A ground-state bootstrap for a spin-½ chain with XX, XZ, ZX and Z terms

Each site n ∈ ℤ has a spin ½, with Pauli matrices Xₙ, Yₙ, Zₙ, and

H = Σₙ [−XₙXₙ₊₁ + XₙZₙ₊₁ + ZₙXₙ₊₁ + Zₙ].

Without a trial state, bound ⟨XₙZₙ₊₁⟩ and the energy per site, e, in every translation-invariant ground state.

Bounds are rounded outwards (lower ones down, upper ones up). Widths and percentages come from the printed bounds.

A ground state is stationary and no local operator A can lower its energy, so ⟨[H, A]⟩ = 0 and ⟨A†[H, A]⟩ ≥ 0. Here

[H, Xₙ] = 2i(Yₙ + Xₙ₋₁Yₙ + YₙXₙ₊₁),
[H, Yₙ] = 2i(−Xₙ − Xₙ₋₁Xₙ − Xₙ₋₁Zₙ + Zₙ₋₁Zₙ − XₙXₙ₊₁ − ZₙXₙ₊₁ + ZₙZₙ₊₁),
[H, Zₙ] = 2i(Xₙ₋₁Yₙ − Zₙ₋₁Yₙ + YₙXₙ₊₁ − YₙZₙ₊₁).

A semidefinite program over locally translation-invariant density matrices on three spins gives only ⟨XₙZₙ₊₁⟩ ≥ −0.708. Each line adds one equation, or the real part of one inequality, rescaled and with its strings translated to the origin. It was picked for its gain and brevity, from up to 12 violated ones tried at that step. Its value at the previous optimum and the program's new bound follow.
- A = Y₁: ⟨X₁ + 2X₁X₂ + X₁Z₂ + Z₁X₂ − 2Z₁Z₂⟩ = 0 (was −0.71), and still ⟨XₙZₙ₊₁⟩ ≥ −0.708.
- A = 2Z₁X₂ − iZ₁Y₂: ⟨4X₁ + 5Z₁ − 10X₁X₂ + X₁Z₂ + 11Z₁X₂ − 4X₁X₂Z₃ + 4Z₁X₂Z₃⟩ ≤ −4 (was 7.07), and now ⟨XₙZₙ₊₁⟩ ≥ −0.674.
- A = Y₁Z₂: ⟨Z₁ − X₁Z₂ − X₁X₂Z₃ − X₁Z₂Z₃ + Y₁Y₂X₃ − Y₁Y₂Z₃ + Z₁Z₂Z₃⟩ = 0 (was 1.47), and now ⟨XₙZₙ₊₁⟩ ≥ −0.659.
- A = 2X₁ − iY₁ − iY₁X₂: ⟨10X₁ + 9Z₁ − 4X₁X₂ + 7X₁Z₂ + 11Z₁X₂ + 4X₁X₃ − 2X₁X₂X₃ + 2X₁Z₂X₃ + 2Z₁X₂X₃⟩ ≤ −8 (was −5.64), and now ⟨XₙZₙ₊₁⟩ ≥ −0.639.

Starting afresh from ⟨XₙZₙ₊₁⟩ ≤ 0.708:
- A = 2X₂ + X₁X₂ − 2iX₁Y₂: ⟨8X₁ + 9Z₁ − 4X₁X₂ + 11X₁Z₂ + 5Z₁X₂ + 2Z₁Z₂ + 4X₁X₃ + 2X₁Z₂X₃ + 2X₁Z₂Z₃⟩ ≤ −6 (was 7.78), and now ⟨XₙZₙ₊₁⟩ ≤ 0.388.
- A = 2X₁ − 2X₁X₂ + Z₁Z₂: ⟨Z₁ − X₁X₂ + 8X₁Z₂ + 5Z₁X₂ − X₁X₂Z₃ − 4X₁Z₂X₃ + X₁Z₂Z₃ − Y₁Y₂X₃ + Y₁Y₂Z₃ − Z₁Z₂Z₃⟩ ≤ 0 (was 4.60), and now ⟨XₙZₙ₊₁⟩ ≤ 0.295.
- A = 2X₁Z₂ − 2iY₁Z₂ + Z₁Z₂: ⟨5X₁ − 9X₁X₂ + 12X₁Z₂ + 2Z₁X₂ − 2Z₁Z₂ + 2X₁X₂X₃ − 2X₁X₂Z₃ − 4Z₁X₂X₃ + 4Z₁X₂Z₃⟩ ≤ −4 (was 0.11), and now ⟨XₙZₙ₊₁⟩ ≤ 0.271.
- A = 2X₂ − iY₂ − 2iX₁Y₂: ⟨12X₁ + 17Z₁ − 10X₁X₂ + 22X₁Z₂ + 10Z₁X₂ + 8X₁X₃ − 4X₁X₂X₃ + 4X₁X₂Z₃ + 4X₁Z₂X₃⟩ ≤ −12 (was −9.12), and now ⟨XₙZₙ₊₁⟩ ≤ 0.221.

Starting afresh from e ≤ 2.070:
- A = 2Y₁ + iX₁X₂: ⟨2X₁ + 3Z₁ − 4X₁X₂ + 5X₁Z₂ + 2Y₁Y₂ + 5Z₁X₂ + 2X₁X₃⟩ ≤ −2 (was 11.50), and now e ≤ 0.291.
- A = 2Z₂ + iY₁Z₂ + 2iZ₁Y₂: ⟨2X₁ − 5Z₁ + 18X₁X₂ − 9X₁Z₂ − 19Z₁X₂ − 4Z₁Z₂ + 8X₁X₃ − 4X₁Z₃ + 4Z₁X₃ − 8Z₁Z₃⟩ ≥ 8 (was −11.03), and now e ≤ 0.041.
- A = X₂ − iX₁Y₂ − iY₁Z₂: ⟨4Z₁ − 4X₁X₂ + 7X₁Z₂ − 2Y₁Y₂ + Z₁X₂ + 2Z₁X₃ − 2Z₁Z₃⟩ ≤ −2 (was 4.81), and now e ≤ −0.147.

The state may be averaged over complex conjugation and over the Pauli strings that commute with H, which settles many equations. With the remaining ones that fit the window (for single strings A within it), and the inequalities of all A on k adjacent spins, the bounds are as follows. Widths are those of e, relative to the estimate |e| ≈ 2.25226 from the trial state below.

spins | k | equations | ⟨XₙZₙ₊₁⟩ | e | width / |e| | time
3 | 2 | 5 | −0.585 to −0.211 | −2.257 to −0.942 | 58% | 0.07 s
4 | 3 | 22 | −0.552 to −0.392 | −2.253 to −1.243 | 45% | 0.6 s
5 | 3 | 92 | −0.54959 to −0.519 | −2.253 to −2.026 | 10% | 3 s
6 | 3 | 376 | −0.54959 to −0.5453 | −2.253 to −2.221 | 1.4% | 43 s

A matrix-product state of bond dimension 8 has ⟨XₙZₙ₊₁⟩ = −0.54956 and proves e ≤ −2.25226. On five spins:

conditions | ⟨XₙZₙ₊₁⟩
equations only | −0.5501 to 0.535
equations, k = 1 | −0.5501 to 0.192
equations, k = 2 | −0.550 to −0.307
equations, k = 3 | −0.54959 to −0.519
e ≤ −2.25226 only | −0.5509 to −0.5482
equations, k = 3, e ≤ −2.25226 | −0.54959 to −0.54950

The interval from commutators, of width 0.03059, is 11 times wider than the one from the trial energy, of width 0.0027. Without a trial state, the best bounds are −0.54959 ≤ ⟨XₙZₙ₊₁⟩ ≤ −0.5453 and −2.253 ≤ e ≤ −2.221. They come from the first table's row for six spins. The programs' certificates are not printed.